The second gap of the optical superlattice −cos 6x + 1.5 cos 8x

An atom on the infinite line has H = −d²/dx² + V with V = −cos 6x + 1.5 cos 8x, of period π, in recoil units. Bound the gap between bands 2 and 3.

Bounds are rounded outwards (lower ones down, upper ones up). Percentages, and bounds on the gap for this V, come from the printed numbers.

V is even, so by Floquet theory gap n lies between the levels aₙ and bₙ that grow out of cos nx and sin nx. Here they are a₂ and b₂, of period π. Subdividing the period proves V ≥ v = −2.29, against −2.5 from the amplitudes alone.

a₂ is the second level among 1, cos 2x, cos 4x, …, where
V × 1 = −cos 6x + 1.5 cos 8x
V cos 2x = −0.5 cos 4x + 0.75 cos 6x − 0.5 cos 8x + 0.75 cos 10x
V cos 4x = −0.5 cos 2x + 0.75 cos 4x − 0.5 cos 10x + 0.75 cos 12x
V cos 6x = −0.5 + 0.75 cos 2x − 0.5 cos 12x + 0.75 cos 14x
V cos 8x = 0.75 − 0.5 cos 2x − 0.5 cos 14x + 0.75 cos 16x
Twice the mean of f(H − E)g, for f and g up to cos 8x, is the matrix

  [−2E, 0, 0, −1, 1.5]
  [0, 4 − E, −0.5, 0.75, −0.5]
  [0, −0.5, 16.75 − E, 0, 0]
  [−1, 0.75, 0, 36 − E, 0]
  [1.5, −0.5, 0, 0, 64 − E]

At E = 3.9589 its pivots in Gaussian elimination (exact in sign) are −7.92, 0.0411, 6.71, 6.07 and −0.0425. As two are negative, min–max gives a₂ < 3.9589. On the omitted waves H − E ≥ q² + v − E, where q ≥ 10 is the wave number. So the Schur complement is at least the matrix minus Σ uuᵀ/(q² + v − E), with u each wave's column of couplings. For the lower bound take E = 3.9532:

omitted | u | denominator
cos 10x | (0, 0.75, −0.5, 0, 0) | 100 − 2.29 − 3.9532 = 93.7568
cos 12x | (0, 0, 0.75, −0.5, 0) | 144 − 2.29 − 3.9532 = 137.7568
cos 14x | (0, 0, 0, 0.75, −0.5) | 196 − 2.29 − 3.9532 = 189.7568
cos 16x | (0, 0, 0, 0, 0.75) | 256 − 2.29 − 3.9532 = 249.7568

The entries that change are
(2, 2): 0.0468 − 0.5625/93.7568 ≈ 0.04080044
(2, 3): −0.5 + 0.375/93.7568 ≈ −0.49600029
(3, 3): 12.7968 − 0.25/93.7568 − 0.5625/137.7568 ≈ 12.79005024
(3, 4): 0 + 0.375/137.7568 ≈ 0.00272219
(4, 4): 32.0468 − 0.25/137.7568 − 0.5625/189.7568 ≈ 32.04202089
(4, 5): 0 + 0.375/189.7568 ≈ 0.00197621
(5, 5): 60.0468 − 0.25/189.7568 − 0.5625/249.7568 ≈ 60.04323033

The pivots become −7.91, 0.0408, 6.76, 6.08 and 0.0391. As only one is negative, a₂ ≥ 3.9532.

b₂ is the lowest level among sin 2x, sin 4x, sin 6x, …, where
V sin 2x = 0.5 sin 4x − 0.75 sin 6x − 0.5 sin 8x + 0.75 sin 10x
V sin 4x = 0.5 sin 2x − 0.75 sin 4x − 0.5 sin 10x + 0.75 sin 12x
V sin 6x = −0.75 sin 2x − 0.5 sin 12x + 0.75 sin 14x
V sin 8x = −0.5 sin 2x − 0.5 sin 14x + 0.75 sin 16x
V sin 10x = 0.75 sin 2x − 0.5 sin 4x − 0.5 sin 16x + 0.75 sin 18x
Up to sin 10x the matrix is

  [4 − E, 0.5, −0.75, −0.5, 0.75]
  [0.5, 15.25 − E, 0, 0, −0.5]
  [−0.75, 0, 36 − E, 0, 0]
  [−0.5, 0, 0, 64 − E, 0]
  [0.75, −0.5, 0, 0, 100 − E]

At E = 3.95 its pivots are 0.0500, 6.30, 11.9, 35.8 and −0.719. As one is negative, b₂ < 3.95. For the lower bound take E = 3.9499:

omitted | u | denominator
sin 12x | (0, 0.75, −0.5, 0, 0) | 144 − 2.29 − 3.9499 = 137.7601
sin 14x | (0, 0, 0.75, −0.5, 0) | 196 − 2.29 − 3.9499 = 189.7601
sin 16x | (0, 0, 0, 0.75, −0.5) | 256 − 2.29 − 3.9499 = 249.7601
sin 18x | (0, 0, 0, 0, 0.75) | 324 − 2.29 − 3.9499 = 317.7601

The entries that change are
(2, 2): 11.3001 − 0.5625/137.7601 ≈ 11.29602
(2, 3): 0 + 0.375/137.7601 ≈ 0.00272
(3, 3): 32.0501 − 0.25/137.7601 − 0.5625/189.7601 ≈ 32.04532
(3, 4): 0 + 0.375/189.7601 ≈ 0.00198
(4, 4): 60.0501 − 0.25/189.7601 − 0.5625/249.7601 ≈ 60.04653
(4, 5): 0 + 0.375/249.7601 ≈ 0.00150
(5, 5): 96.0501 − 0.25/249.7601 − 0.5625/317.7601 ≈ 96.04733

The pivots become 0.0501, 6.31, 11.9, 36.0 and 0.582. As none is negative, b₂ ≥ 3.9499.

So 0.0032 ≤ a₂ − b₂ ≤ 0.009. With other numbers of waves in each sector:

waves | b₂ | a₂ | uncertainty/gap | time
2 | [3.948, 3.978] | [3.945, 4.001] | 2529% | 2 ms
3 | [3.949, 3.961] | [3.951, 3.981] | 1235% | 2 ms
4 | [3.9497, 3.9562] | [3.9530, 3.9630] | 485% | 3 ms
5 | [3.949937, 3.949954] | [3.9532, 3.9589] | 168% | 2 ms
6 | [3.9499379, 3.9499395] | [3.953337, 3.953353] | 0.52% | 2 ms
7 | [3.94993797, 3.94993852] | [3.9533379, 3.9533409] | 0.10% | 2 ms
8 | [3.94993797, 3.94993811] | [3.95333795, 3.95333846] | 0.019% | 2 ms
9 | [3.94993798, 3.94993799] | [3.95333796, 3.95333806] | 0.0032% | 2 ms

The gap therefore lies in [0.00339997, 0.00340008].

No sum of the steps 6 and 8 takes wave number −2 to 2, so this gap opens only through scattering that includes a backward step.

Changing one amplitude:

amplitude of cos 8x | a₂ − b₂
−1.5 | [−0.00309, −0.00308]
0 | 0, as the period shortens
0.75 | [0.00165, 0.00166]
1.5 | [0.00339, 0.00341]
3 | [0.00712, 0.00713]
4.5 | [0.0111, 0.0112]